The Neumann gap of a polyomino of 18 squares

· · A · · ·
· B C D E ·
· F G H I J
· K L M N O
P Q · · · ·
· R · · · ·

With ∂ψ/∂n = 0 on the boundary of these 18 unit squares, the continuum −∇² has λ₁ = 0. Bound λ₂. Where does the comparison with a graph lose?

Bounds are rounded outwards (lower ones down, upper ones up). Widths come from the printed bounds.

Let m be the mean of ψ on a square. Over adjacent pairs, Σ(m − m′)² ≤ ∫|∇ψ|², and the variance within the squares is at most ∫|∇ψ|²/π². Adding the variances between and within them gives 1/λ₂ ≤ 1/a + 1/π², where a is the gap of the squares' graph Laplacian.

Dropping BF, DH, EI, KL, LM, MN and NO leaves a tree. Join every pair of squares by its path. By Cauchy–Schwarz, 18/a is at most the largest total length of the paths through one link.

link | smaller side | sizes | each side's summed distances to it | total length
GH | HIJMNO | 6, 12 | 9, 25 | 6×12 + 12×9 + 6×25 = 330
FG | FKPQR | 5, 13 | 9, 26 | 5×13 + 13×9 + 5×26 = 312
FK | KPQR | 4, 14 | 5, 39 | 4×14 + 14×5 + 4×39 = 282
CG | ABCDE | 5, 13 | 5, 30 | 5×13 + 13×5 + 5×30 = 280
HI | IJNO | 4, 14 | 4, 38 | 4×14 + 14×4 + 4×38 = 264
KQ | PQR | 3, 15 | 2, 53 | 3×15 + 15×2 + 3×53 = 234
IJ | JO | 2, 16 | 1, 53 | 2×16 + 16×1 + 2×53 = 154
CD | DE | 2, 16 | 1, 45 | 2×16 + 16×1 + 2×45 = 138
JO | O | 1, 17 | 0, 69 | 17 + 69 = 86
PQ | P | 1, 17 | 0, 69 | 17 + 69 = 86
QR | R | 1, 17 | 0, 69 | 17 + 69 = 86
DE | E | 1, 17 | 0, 61 | 17 + 61 = 78
IN | N | 1, 17 | 0, 55 | 17 + 55 = 72
AC | A | 1, 17 | 0, 47 | 17 + 47 = 64
BC | B | 1, 17 | 0, 47 | 17 + 47 = 64
HM | M | 1, 17 | 0, 45 | 17 + 45 = 62
GL | L | 1, 17 | 0, 39 | 17 + 39 = 56

So a ≥ 3/55 and λ₂ ≥ 0.0542. The full Laplacian has the diagonal (1, 2, 4, 3, 2, 3, 4, 4, 4, 2, 3, 3, 3, 3, 2, 1, 3, 1). With 0.179 taken off it, the pivots are 0.821, 1.82, 2.05, 2.33, 1.39, 2.08, 2.34, 2.45, 2.24, 1.38, 2.01, 1.07, −0.272, 16.7, 1.74, 0.821, 1.22, 0.0024. Only M's is negative, so a > 0.179 and λ₂ ≥ 0.175. From above, try a bilinear ψ with these corner values:

  ·   ·  −4  −4   ·   ·   ·
  ·  −1  −3  −5  −8  −9   ·
  ·   1  −1  −4  −8 −10 −12
  ·   6   4  −2  −7 −11 −12
 22  16  10  −1  −7 −11 −12
 21  21  21   ·   ·   ·   ·
  ·  24  24   ·   ·   ·   ·

Summed from A to R, ∫|∇ψ|² = (10 + 48 + 52 + 76 + 16 + 174 + 204 + 136 + 58 + 16 + 496 + 532 + 184 + 96 + 6 + 114 + 474 + 54)/6 = 1373/3, ∫ψ² = (580 + 60 + 406 + 1444 + 2764 + 312 + 120 + 1060 + 2944 + 4564 + 3160 + 532 + 742 + 2964 + 4764 + 14448 + 10632 + 18252)/36 = 17437/9 and ∫ψ = −1/2. Without its mean, ψ gives λ₂ ≤ 0.237. On triangles of diameter h, Crouzeix–Raviart elements with Liu's correction, and conforming linear ones, give these lower and upper bounds:

h | edges | lower | upper | width/upper | time
1 | 120 | 0.194 | 0.239 | 19% | 10 ms
1/2 | 456 | 0.206 | 0.225 | 8.4% | 20 ms
1/4 | 1776 | 0.2119 | 0.2188 | 3.2% | 50 ms
1/8 | 7008 | 0.2140 | 0.2167 | 1.2% | 0.3 s (also bounding λ₃ to λ₆)

Test each step on an accurate normalized trial state, of energy 0.2153 (uncertified). Its Σ(m − m′)² is 0.182, which is 85% of that energy. Its means carry 98.4% of the norm, and their Rayleigh quotient on the graph is 0.185, against a ≈ 0.180. The largest jumps in m are 0.21 at KQ, 0.15 at KL, 0.14 at LM and 0.14 at FK.